7 repelling beads joined by 10 springs

Classical beads a to g move in a plane. Each of the springs ab, ac, bc, bd, be, bf, bg, cd, cf, de has the energy r²/2, and each of the 21 pairs of beads adds 1/r, r being their distance. Springs can cross. Enclose the lowest energy E₀.

Bounds are rounded outwards (lower ones down, upper ones up), the best c down, and energies in other dimensions up. Unless stated otherwise, gaps come from the printed bounds.

For any w > 0, 1/r ≥ m(w) − wr²/2 with m = (3/2)w^(1/3), and equality at w = 1/r³. Giving each pair a weight w leaves Σ m(w) plus a quadratic form in the positions, with the matrix Ω = L − L(w), where L is the springs' graph Laplacian and L(w) that of the weights. So Ω ⪰ 0 proves E₀ ≥ Σ m(w).

Equal weights. The degrees are 2, 6, 4, 3, 2, 2, 1, and det(λ − L) = λ(λ − 1)(λ − 2)(λ − 7)(λ³ − 10λ² + 30λ − 26). Its lowest nonzero root, 1, must cover the eigenvalue 7w of L(w), so w = 0.1428 (rounded down) and E₀ ≥ 16.46.

Paths. There are 10, 11 pairs at graph distances D = 1, 2. Try w = c/D³. By Cauchy–Schwarz a pair's r² is at most D times the sum of r² along a shortest path, so it loads each spring there by c/D², shared equally among such paths. The loads, divided by c, are
bg: 1 + 5/4 = 2.25
be: 1 + (7/2)/4 = 1.875
ab bf: 1 + 3/4 = 1.75
bd: 1 + 2/4 = 1.5
bc cd: 1 + (3/2)/4 = 1.375
ac cf: 1 + 1/4 = 1.25
de: 1 + (1/2)/4 = 1.125
Loads up to 1 keep Ω ⪰ 0, so c ≈ 0.4444. The unrounded c gives m ≈ 1.1447, 0.5724 and E₀ ≥ 17.74. Testing Ω directly allows c = 0.5714, for 19.29.

Free weights. E is convex in the Gram matrix of the beads, so its minimum in 6 dimensions is easy to find, and its unrounded distances give the best w, here rounded down.
pairs | D | r | w | m | r in 2D
ab bf | 1 | 1.277 | 0.479 | 1.1736 | 1.25–1.64
ac cf | 1 | 1.075 | 0.804 | 1.3948 | 0.87–1.05
bc | 1 | 1.034 | 0.904 | 1.4504 | 0.90
bd | 1 | 1.138 | 0.678 | 1.3178 | 1.01
be | 1 | 1.305 | 0.45 | 1.1495 | 1.31
bg | 1 | 1.396 | 0.367 | 1.0739 | 1.42
cd | 1 | 1.140 | 0.674 | 1.3152 | 1.26
de | 1 | 1.017 | 0.951 | 1.4751 | 0.99
ad df | 2 | 1.809 | 0.168 | 0.8277 | 1.44–2.10
ae ef | 2 | 2.321 | 0.0799 | 0.6461 | 2.41–2.55
af | 2 | 1.757 | 0.184 | 0.8532 | 1.83
ag fg | 2 | 2.164 | 0.0986 | 0.6930 | 1.85–3.03
ce | 2 | 1.941 | 0.136 | 0.7714 | 2.02
cg | 2 | 2.357 | 0.0763 | 0.6362 | 2.21
dg | 2 | 2.420 | 0.0705 | 0.6197 | 2.24
eg | 2 | 2.019 | 0.121 | 0.7419 | 1.87
Ω has the diagonal 0.187, 2.643, 0.602, 0.291, 0.182, 0.187, 0.168, and exact elimination finds only the positive pivots 0.187, 1.19, 0.05, 0.02, 0.003, 0.001. So E₀ ≥ 20.87. Weights of 14 digits (<0.01 s) give 20.88, and with the best of 150 descents in 2D,
20.88 ≤ E₀ ≤ 21.33.

Relative to the upper bound, the gap is 23% with equal weights, 17% with paths, 9.6% with the best c and 2.1% with free weights. The relaxed optimum spans 3 dimensions (numerically), with Σx² = 3.99, 3.46, 1.54 along its principal axes. The trial has Σx² = 5.50, 3.99. Of the gap, from unrounded values, 11.4% is the quadratic form Ω, and the tangents lose 88.6%, led by the rows of ag (24.5%), ab (19.0%) and ad (13.7%). The best energies found in 1D (24.99) and in 3D (20.89) obey the same bound.